Gap of the AKLT model on a decorated dice lattice

Put a spin 3/2 on each vertex of degree 3 and a spin 3 on each vertex of degree 6 of the dice lattice (the hubs), and 1 spin 1 along each edge. H sums, over neighbouring pairs, the projector on their highest total spin. Its unique ground state Ω has one spin-½ singlet on each bond. Bound the gap Δ on all large tori.

All bounds and ranges are rounded outwards (lower limits down, upper ones up).

A star is a hub with ℓ sites on each leg. Its zero-energy states are labelled by a free spin ½ at the end of each leg. Their Gram matrix is the hub's symmetrizer, with each site multiplying its leg's σᶻ by −1/3 and σˣ, σʸ by −1/3. Normalized to mean 1, it has the eigenvalues
degree 3, ℓ = 1: 8/9 (×4), 10/9 (×4)
degree 6, ℓ = 1: 512/729 (×5), 1792/2187 (×27), 3968/3645 (×25), 8128/5103 (×7)

Neighbouring stars share 2ℓ − 1 sites. Let δ be the cosine of the least nonzero angle between their zero-energy spaces, which such Gram matrices determine. The projectors P on the stars' excited states obey {P,P′} ≥ −δ(tP + P′/t) for any t > 0, and other pairs commute. So ΣP has a gap of at least 1 − (3√2)δ:
ℓ | shared sites b | (1/3)ᵇ, for comparison | δ ≤ | 1 − (3√2)δ ≥ | seconds
1 | 1 | 0.333 | 0.537 | −1.279 | 0.4

Upper bound. Act on Ω with Σ(−1)ⁱuᵢOᵢ over the spins 1 of one edge, which by symmetry gives a state orthogonal to it. On that edge and its two hubs, Ω is an unknown mixture within 18 zero-energy states, so the trial energy lies between the extreme eigenvalues of a problem of that size. Where O = Sᶻ and S⁺ share a u, only the better is listed:
O | u | trial energy
Sᶻ | 1 | 0.199 to 0.863

So Δ ≤ 0.863, and these stars overlap too little to prove a gap.